Completing the square for LiH₇⁹⁺ as a hexagonal bipyramid

Nuclei 1–6 (charge 1) are at height z = 0, 0.6 from the z axis, at azimuths 0°, 60°, …, 300°; nucleus 7 (charge 3) is at (0,0,0.36); nucleus 8 (charge 1) is at (0,0,−0.36). They are held fixed. An electron in ℝ³, at distances r₁, …, r₈ from them, has H = −½Δ − 1/r₁ − … − 1/r₆ − 3/r₇ − 1/r₈ in atomic units. We bound its ground energy E from below by an inequality that holds point by point.

Bounds are rounded outwards (lower ones down, upper ones up), and the proved floor on W also leaves a small margin. Gaps, and the percentages of them closed, come from the printed numbers.

For any real vector field F, ‖∇ψ + Fψ‖² ≥ 0 shows that E is at least the infimum of W = V + ½div F − ½|F|², V being H's potential. With unit vectors uᵢ pointing away from the nuclei, div uᵢ = 2/rᵢ. So F = u₁ + u₂ + u₃ + u₄ + u₅ + u₆ + 3u₇ + u₈ cancels V exactly, but reaches |F| = 10 far away and proves only E ≥ −50.

The point group C₆v makes the sites within {1–6} equivalent. The distances are
site | to 1 | to 2 | to 3 | to 4 | to 5 | to 6 | to 7 | to 8
1 | 0 | 0.6 | 1.04 | 1.2 | 1.04 | 0.6 | 0.6997 | 0.6997
7 | 0.6997 | 0.6997 | 0.6997 | 0.6997 | 0.6997 | 0.6997 | 0 | 0.72
8 | 0.6997 | 0.6997 | 0.6997 | 0.6997 | 0.6997 | 0.6997 | 0.72 | 0

Keep those cusps but let F = Σ fᵢuᵢ weaken with tᵢ = rᵢ/(rᵢ + 0.6). Then V + ½div F = Σ [(fᵢ − Zᵢ)/rᵢ + ½uᵢ·∇fᵢ], Zᵢ being the charges. Tuning the coefficients, and then searching among round ones nearby, gives
f₁ = 1 − 2.7t₁ − 3.4t₁² − 0.1t₁(t₂+t₆) + 1.1t₁(t₃+t₅) − 0.1t₁t₄ + 0.2t₁t₇ + t₁t₈,
f₇ = 3 − 1.5t₇ + 1.2t₇² + 1.5t₇(t₁+t₂+t₃+t₄+t₅+t₆) − 1.9t₇t₈,
f₈ = 1 + 0.8t₈ + 1.4t₈² + 0.3t₈(t₁+t₂+t₃+t₄+t₅+t₆) + 2.7t₈t₇,
and the others by symmetry. Far away every t is 1, so Σ fᵢ = 6×(−2) + 9.8 + 7.7 = 5.5 and W = −15.125. At some nearer points, in floating point, with W from the two rounded columns before it:
point | all tᵢ | all fᵢ | V + ½div F | ½F² | W
centroid | 0.50 0.50 0.50 0.50 0.50 0.50 0.38 0.38 | −0.50 −0.50 −0.50 −0.50 −0.50 −0.50 4.03 2.21 | −13.174 | 1.643 | −14.817
midway 1–2 | 0.33 0.33 0.57 0.64 0.64 0.57 0.51 0.51 | 0.32 0.32 −0.77 −1.21 −1.21 −0.77 4.43 2.97 | −10.660 | 4.131 | −14.791
midway 1–8 | 0.37 0.48 0.58 0.60 0.58 0.48 0.51 0.37 | 0.13 −0.35 −0.90 −1.05 −0.90 −0.35 4.54 2.33 | −11.334 | 3.506 | −14.840
midway 1–7 | 0.37 0.48 0.58 0.60 0.58 0.48 0.37 0.51 | 0.17 −0.29 −0.84 −0.98 −0.84 −0.29 3.96 2.74 | −11.900 | 2.887 | −14.787
midway 1–3 | 0.46 0.33 0.46 0.57 0.60 0.57 0.44 0.44 | −0.27 0.26 −0.27 −0.86 −1.00 −0.86 4.18 2.53 | −12.591 | 2.293 | −14.884
At a nucleus W stays finite, but can depend on the direction of approach: −13.03 ± 1.02 at 1, −14.97 ± 0.13 at 7 and −12.93 ± 2.10 at 8. The lowest value that a search finds is −15.128, at the distances 0.17, 0.70, 1.2, 1.4, 1.2, 0.70, 0.87, 0.82 from the nuclei. Points prove nothing between them, so interval arithmetic covers space, up to symmetry, with about 100000 boxes, and proves W ≥ −15.14 in all of them and beyond. Hence E ≥ −15.14.

W is concave in the coefficients, so tuning them is a convex problem. The proved floors below come from unrounded coefficients, tuned with a penalty on their size and a margin far away to spare boxes; the last column is the optimum without those, on sample points and uncertified. If ten million boxes give no proof, the penalty is raised, and the table counts only the last try. Gaps are measured from the top of −14.7952 ≤ E ≤ −14.7875, which 17 Sturmian shells give in 2.9 s.
terms in fᵢ | coefficients | E ≥ | gap/(−E) | boxes | time | optimum
tᵢ | 3 | −19.9 | 35% | 2000 | 0.7 s | −19.8
up to tᵢ² | 6 | −18.6 | 26% | 3000 | 0.6 s | −18.4
up to tᵢ⁴ | 12 | −16 | 8.2% | 40000 | 1.0 s | −15.9
up to tᵢ², tᵢtⱼ | 15 | −15.11 | 2.2% | 200000 | 4.4 s | −15.07
up to tᵢ³, tᵢtⱼ | 18 | −14.92 | 0.90% | 1000000 | 19 s | −14.91
up to tᵢ⁴, tᵢtⱼ, tᵢ²tⱼ, tᵢtⱼ² | 39 | −14.817 | 0.20% | 7000000 | 95 s | −14.805

From the optimum −18.4, two more powers of tᵢ close 69% of the gap, and the products tᵢtⱼ instead close 92%. In the second row, 55% of the optimum's Lagrange multipliers sit within 0.03 of {1–6}, where W swings over −16.08 ± 2.33 with the direction. With the products that swing is ± 1.14. Leaving out one product and its symmetric partners widens the fourth row's optimal gap by under a fifth for t₁t₂ (0.6 apart), t₁t₃ (1.04 apart), t₁t₄ (1.2 apart), t₁t₇ (0.6997 apart), t₁t₈ (0.6997 apart) or t₇t₈ (0.72 apart).